A moment hierarchy for spins 1 on a ring of 19

All 19 sites have spin s = 1. H = Σ J Sᵢ·Sⱼ over 19 bonds:
J = 1 on the path 1–2–…–19, 1–19
It has 1.2×10⁹ states and 38 site symmetries. Enclose its ground-state energy E₀.

Bounds are rounded outwards (lower ones down, upper ones up), and μ is rounded up. Gaps and percentages come from the printed bounds.

Luttinger–Tisza. The matrix J has det(x − J) = (x − 2)(x⁹ + x⁸ − 8x⁷ − 7x⁶ + 21x⁵ + 15x⁴ − 20x³ − 10x² + 5x + 1)². Its lowest eigenvalue is about −1.9727 (2-fold), so J + μ ⪰ 0 for μ = 1.973. Then H + ½Σ μSᵢ² is a sum of squares, and E₀ ≥ −½Σ μ s(s+1) = −½(19×1.973×2) ≥ −37.487. With s² instead, unentangled states have ⟨H⟩ ≥ −18.744.

Or split H into solvable pieces and their symmetry images, and add up the minima. S(A) sums the spins on the sites A:
  0.5 S₁·S(2,19) ≥ −0.5×1×(2 + 1) = −1.5 [19 images]
Pairs in several pieces get their full J: 2×0.5 = 1 on 1–2 (and pairs equivalent by symmetry). So E₀ ≥ −19×1.5 = −28.5. Luttinger–Tisza's optimum would make 0.5 S₁·S(2,19) ≈ −1.97, below its minimum.

Singlets on 1–19, 3–4, 5–6, 7–8, 9–10, 11–12, 13–14, 15–16, 17–18 give E₀ ≤ −9×2 = −18.

Matrix-product states of spin 0 keeping 10, 30 and 100 multiplets (2 s) certify E₀ ≤ −26.600, −26.614 and −26.614. From below, minimize ⟨H⟩ over moments that obey ⟨O†O⟩ ≥ 0 for O in a growing span of operators, and two commutator conditions that any ground state meets. Quadratics are Sᵢ·Sⱼ, Sᵢ×Sⱼ and the symmetric traceless tensors SᵢᵃSⱼᵇ (also with i = j). Gaps are relative to the best trial energy, −26.614:
  the identity and the 19 spins, which is Luttinger–Tisza with the best μ (9 moments, <0.1 s): E₀ ≥ −37.482, gap 41%
  + quadratics on the 19 bonds (52 moments, <0.1 s): E₀ ≥ −27.445, gap 3.1%
  + quadratics on 38 pairs within distance 2 (107 moments, 0.1 s): E₀ ≥ −27.265, gap 2.4%
  + quadratics on all 171 pairs (459 moments, 2 s): E₀ ≥ −26.904, gap 1.1%
  + ⟨[H, Sᵢ·Sⱼ×Sₖ]⟩ = 0 (459 moments, 1 s): E₀ ≥ −26.892, gap 1.0%
  + ⟨[O†, [H, O]]⟩ ≥ 0 (459 moments, 2 s): E₀ ≥ −26.816, gap 0.76%
  + Sᵢ(Sⱼ·Sₖ) and Sᵢ·Sⱼ×Sₖ on connected sites (615 moments, 3 s): E₀ ≥ −26.693, gap 0.30%
So −1.4049 ≤ E₀/19 ≤ −1.4007. Entanglement gains at least −18.744 + 26.614 = 7.87, and the enclosure's width, 0.079, is 1.0% of that.

The quadratics gain 10.578 in reaching −26.904. That bound falls to −27.278 (4% of the gain lost) without Sᵢ·Sⱼ, falls to −30.859 (37% of the gain lost) without Sᵢ×Sⱼ and falls to −26.942 (under 1% of the gain lost) without the tensors.

Uncertified mean ⟨Sᵢ·Sⱼ⟩ in the last relaxation (trial state in brackets):
  distance 1: −1.405 (−1.401) on 19 pairs like 1–2
  distance 2: 0.747 (0.743) on 19 pairs like 1–3
  distance 3: −0.565 (−0.560) on 19 pairs like 1–4
  distance 4: 0.398 (0.391) on 19 pairs like 1–5
  distance 5: −0.297 (−0.292) on 19 pairs like 1–6
  distance 6: 0.210 (0.205) on 19 pairs like 1–7
  distance 7: −0.144 (−0.139) on 19 pairs like 1–8
  distance 8: 0.083 (0.079) on 19 pairs like 1–9
  distance 9: −0.027 (−0.026) on 19 pairs like 1–10
The pieces' gap of 7.1% arises as the trial state's unrounded correlations give 0.5 S₁·S(2,19) ≈ −1.40 against −1.5.

With ⟨H⟩ at most the trial energy, quadratics and commutators certify that in any ground state ⟨Sᵢ·Sⱼ⟩, averaged over the 19 pairs like 1–3, is in [0.68, 0.802], out of [−2, 1]. Likewise S(S+1) ≤ 2, so the total spin is at most 1.